From D towards DQG, one inequality at a time: Mg₂O with Mg1–O at 2.6 Å, (8e, 8o)

The model geometry is linear, with these bond lengths in Å: each Mg–O 1.81. From there Mg1–O is set to 2.6 Å, the pieces moving rigidly. H is the Coulomb Hamiltonian of 8 electrons in the 8 natural orbitals of a ¹A₁ CASSCF/def2-SVP solution, with 12 inner orbitals (8 a₁, 2 b₁, 2 b₂) kept full. This finite model is defined by its integrals in double precision, and its lower bounds say nothing about the continuum.

Orbitals (C2v labels; main atomic weights; outer means beyond the valence shells):
1 (b₁), 2 (b₂): O 2pπ
3 (a₁): σ(Mg1–O); O 2p 75%, Mg1 3s 13%
4 (a₁): nonbonding σ; Mg1 3s 44%, Mg2 3s 38%
5 (a₁): σ*(Mg–O); Mg2 3s 38%, Mg1 3s 32%
6 (b₁), 7 (b₂): partly outer O pπ
8 (a₁): σ*(Mg1–O); Mg1 3p 55%, O 2p 9%, non-valence 25%

The determinant Φ with occupations |22220000⟩ lies at −473.7534 hartree. E is H's lowest singlet eigenvalue, in millihartree (mEh) from there, and −E will be called the correlation energy. Starting from the D lower bound, how much does each short violated inequality of type Q or G buy?

Energy bounds are rounded outwards (lower ones down, upper ones up). The gaps and percentages that follow come from the printed numbers.

⟨H⟩ is linear in the one- and two-electron density matrices (the moments), so its minimum under conditions that every state obeys is a lower bound, here certified in interval arithmetic. The minimizing moments are called the optimum. With annihilators a, occupations n = a†a and their total N, ⟨B†B⟩ ≥ 0 for any linear combination B of monomials aa (D), a†a† (Q) or a†a (G). The moments are spin-invariant, and obey the sum rules ⟨X(N − 8)⟩ = ⟨XS_z⟩ = 0 for X = 1 or a†a.

Full CI (492 ¹A₁ functions) gives a state Ψ with the leading weights |22220000⟩ 0.602, |22202000⟩ 0.338, |11220110⟩ 0.0065, |12120101⟩ 0.0053, |21120011⟩ 0.0053, |02220200⟩ 0.0043 and occupations 1.961, 1.961, 1.957, 1.282, 0.724, 0.038, 0.038, 0.038. Ψ proves E ≤ −199.01 and is numerically exact, so a lower bound's gap to that is its own slack. D gives E ≥ −4089.5, a gap of 1955% of the correlation energy, and DQG gives E ≥ −206.90 (4.0%, in 0.2 s). Each step below finds a few monomials that expose a violation in the last optimum, imposes the condition on all their combinations (a small block of its matrix), and minimizes again. Progress is given as a share of the way from D to DQG. Moments are uncertified, and those of the D optimum include the occupations 0.000, 0.000, 3.003, 1.966, 2.042, 0.000, 0.000, 0.989.

Step 1. The optimum violates G on orbitals 3 [σ(Mg1–O)], 4 [nonbonding σ] and 5 [σ*(Mg–O)]. Take B₁ = a†₄↑a₃↑ and B₂ = a†₅↑a₃↑.
rounded mean of | Ψ | D
B₁†B₁ = n₃↑(1−n₄↑) = n₃↑ − n₃↑n₄↑ | 0.353 | −0.668
B₂†B₂ = n₃↑(1−n₅↑) = n₃↑ − n₃↑n₅↑ | 0.627 | −0.796
B₁†B₂ = −n₃↑a†₅↑a₄↑ | 0.000 | −2.232
The last column's −0.796 for B₂ is already impossible, and the cross term makes it worse. For B = B₁ + B₂, ⟨B†B⟩ = −0.668 − 0.796 − 2×2.232 = −5.928, against 0.980 in Ψ. Then E ≥ −4017.3, up by 72.2, and 1.9% of the way.

Step 2. The optimum violates G on orbitals 1 [O 2pπ], 4 [nonbonding σ] and 5 [σ*(Mg–O)]. Take B₁ = a†₅↑a₁↑ and B₂ = a†₄↑a₁↑.
rounded mean of | Ψ | after step 1
B₁†B₁ = n₁↑(1−n₅↑) = n₁↑ − n₁↑n₅↑ | 0.626 | −0.199
B₂†B₂ = n₁↑(1−n₄↑) = n₁↑ − n₁↑n₄↑ | 0.352 | −0.342
B₁†B₂ = −n₁↑a†₄↑a₅↑ | 0.000 | −0.982
The last column's −0.342 for B₂ is already impossible, and the cross term makes it worse. For B = B₁ + B₂, ⟨B†B⟩ = −0.199 − 0.342 − 2×0.982 = −2.505, against 0.978 in Ψ. Then E ≥ −4017.2, up by 0.1, and 1.9% of the way.

Step 3. The optimum violates G on orbitals 2 [O 2pπ], 4 [nonbonding σ] and 5 [σ*(Mg–O)]. Take B₁ = a†₅↑a₂↑ and B₂ = a†₄↑a₂↑.
rounded mean of | Ψ | after step 2
B₁†B₁ = n₂↑(1−n₅↑) = n₂↑ − n₂↑n₅↑ | 0.626 | −0.396
B₂†B₂ = n₂↑(1−n₄↑) = n₂↑ − n₂↑n₄↑ | 0.352 | −0.683
B₁†B₂ = −n₂↑a†₄↑a₅↑ | 0.000 | −1.961
The last column's −0.683 for B₂ is already impossible, and the cross term makes it worse. For B = B₁ + B₂, ⟨B†B⟩ = −0.396 − 0.683 − 2×1.961 = −5.001, against 0.978 in Ψ. Then E ≥ −3695.8, up by 321.4, and 10% of the way.

Step 4. The optimum violates G on orbitals 3 [σ(Mg1–O)], 4 [nonbonding σ] and 5 [σ*(Mg–O)]. Take B₁ = a†₃↑a₄↓ and B₂ = a†₃↑a₅↓.
rounded mean of | Ψ | after step 3
B₁†B₁ = (1−n₃↑)n₄↓ = n₄↓ − n₃↑n₄↓ | 0.015 | −0.249
B₂†B₂ = (1−n₃↑)n₅↓ = n₅↓ − n₃↑n₅↓ | 0.008 | −0.261
B₁†B₂ = (1 − n₃↑)a†₄↓a₅↓ | 0.001 | 0.677
The last column's −0.261 for B₂ is already impossible, and the cross term makes it worse. For B = B₁ − B₂, ⟨B†B⟩ = −0.249 − 0.261 − 2×0.677 = −1.864, against 0.021 in Ψ. Then E ≥ −3654.8, up by 41.0, and 11% of the way.

Step 5. The optimum violates Q on orbital 4 [nonbonding σ]. For B = a†₄↑a†₄↓, B†B = (1−n₄↑)(1−n₄↓) = 1 − n₄↑ − n₄↓ + n₄↑n₄↓ has the mean 0.358 in Ψ, but −0.672 in that optimum. Then E ≥ −3544.5, up by 110.3, and 14% of the way.

Step 6. The optimum violates Q on orbital 5 [σ*(Mg–O)]. For B = a†₅↑a†₅↓, B†B = (1−n₅↑)(1−n₅↓) = 1 − n₅↑ − n₅↓ + n₅↑n₅↓ has the mean 0.634 in Ψ, but −0.879 in that optimum. Then E ≥ −3401.9, up by 142.6, and 18% of the way.

Step 7. The optimum violates Q on orbitals 3 [σ(Mg1–O)] and 5 [σ*(Mg–O)]. Take B₁ = a†₅↑a†₅↓ and B₂ = a†₃↑a†₅↓.
rounded mean of | Ψ | after step 6
B₁†B₁ = (1−n₅↑)(1−n₅↓) = 1 − n₅↑ − n₅↓ + n₅↑n₅↓ | 0.634 | 0.000
B₂†B₂ = (1−n₃↑)(1−n₅↓) = 1 − n₃↑ − n₅↓ + n₃↑n₅↓ | 0.014 | −0.137
B₁†B₂ = −(1 − n₅↓)a†₃↑a₅↑ | 0.002 | −0.903
The last column's −0.137 for B₂ is already impossible, and the cross term makes it worse. For B = B₁ + B₂, ⟨B†B⟩ = 0.000 − 0.137 − 2×0.903 = −1.943, against 0.652 in Ψ. Then E ≥ −3018.4, up by 383.5, and 28% of the way.

Step 8. The optimum violates Q on orbitals 3 [σ(Mg1–O)] and 4 [nonbonding σ]. Take B₁ = a†₄↑a†₄↓ and B₂ = a†₃↑a†₄↓.
rounded mean of | Ψ | after step 7
B₁†B₁ = (1−n₄↑)(1−n₄↓) = 1 − n₄↑ − n₄↓ + n₄↑n₄↓ | 0.358 | 0.000
B₂†B₂ = (1−n₃↑)(1−n₄↓) = 1 − n₃↑ − n₄↓ + n₃↑n₄↓ | 0.007 | 0.000
B₁†B₂ = −(1 − n₄↓)a†₃↑a₄↑ | 0.002 | −0.753
In the last column B₁ has a mean square of about zero, which by Cauchy–Schwarz leaves no room for such a cross term. For B = B₁ + B₂, ⟨B†B⟩ = 0.000 + 0.000 − 2×0.753 = −1.506, against 0.369 in Ψ. Then E ≥ −2856.5, up by 161.9, and 32% of the way.

Step 9. The optimum violates G on orbitals 3 [σ(Mg1–O)] and 5 [σ*(Mg–O)]. Take B₁ = a†₅↓a₃↓ and B₂ = a†₃↑a₅↑.
rounded mean of | Ψ | after step 8
B₁†B₁ = n₃↓(1−n₅↓) = n₃↓ − n₃↓n₅↓ | 0.627 | 0.067
B₂†B₂ = (1−n₃↑)n₅↑ = n₅↑ − n₃↑n₅↑ | 0.010 | −0.183
B₁†B₂ = a†₃↓a₅↓a†₃↑a₅↑ = a†₃↑a†₃↓a₅↓a₅↑ | −0.014 | −0.803
The last column's −0.183 for B₂ is already impossible, and the cross term makes it worse. For B = B₁ + B₂, ⟨B†B⟩ = 0.067 − 0.183 − 2×0.803 = −1.722, against 0.609 in Ψ. Then E ≥ −2830.4, up by 26.1, and 32% of the way.

Step 10. The optimum violates G on orbitals 2 [O 2pπ] and 3 [σ(Mg1–O)]. For B = a†₃↑a₂↓, B†B = n₂↓(1−n₃↑) = n₂↓ − n₂↓n₃↑ has the mean 0.017 in Ψ, but −0.507 in that optimum. Then E ≥ −2830.4, with no visible gain.

Some later steps, taken in the same way:
step | type | the block's lowest eigenvalue | E ≥ | of the way | gap over −E
15 | Q | −0.44 | −2699.4 | 36% | 1256%
20 | Q | −0.28 | −2627.1 | 38% | 1220%
30 | G | −0.30 | −2522.7 | 40% | 1168%
40 | Q | −0.26 | −2461.9 | 42% | 1137%

At step 10, withdrawing the block of step 1, 2, 3, 4, 5, 6, 7, 8, 9 or 10 would cost 7.2, 41.6, 41.7, 20.0, under 0.1, under 0.1, 411.1, 173.4, 26.1 or under 0.1 mEh. After step 40, the whole matrices still have an eigenvalue of −0.61 in Q and −2.9 in G.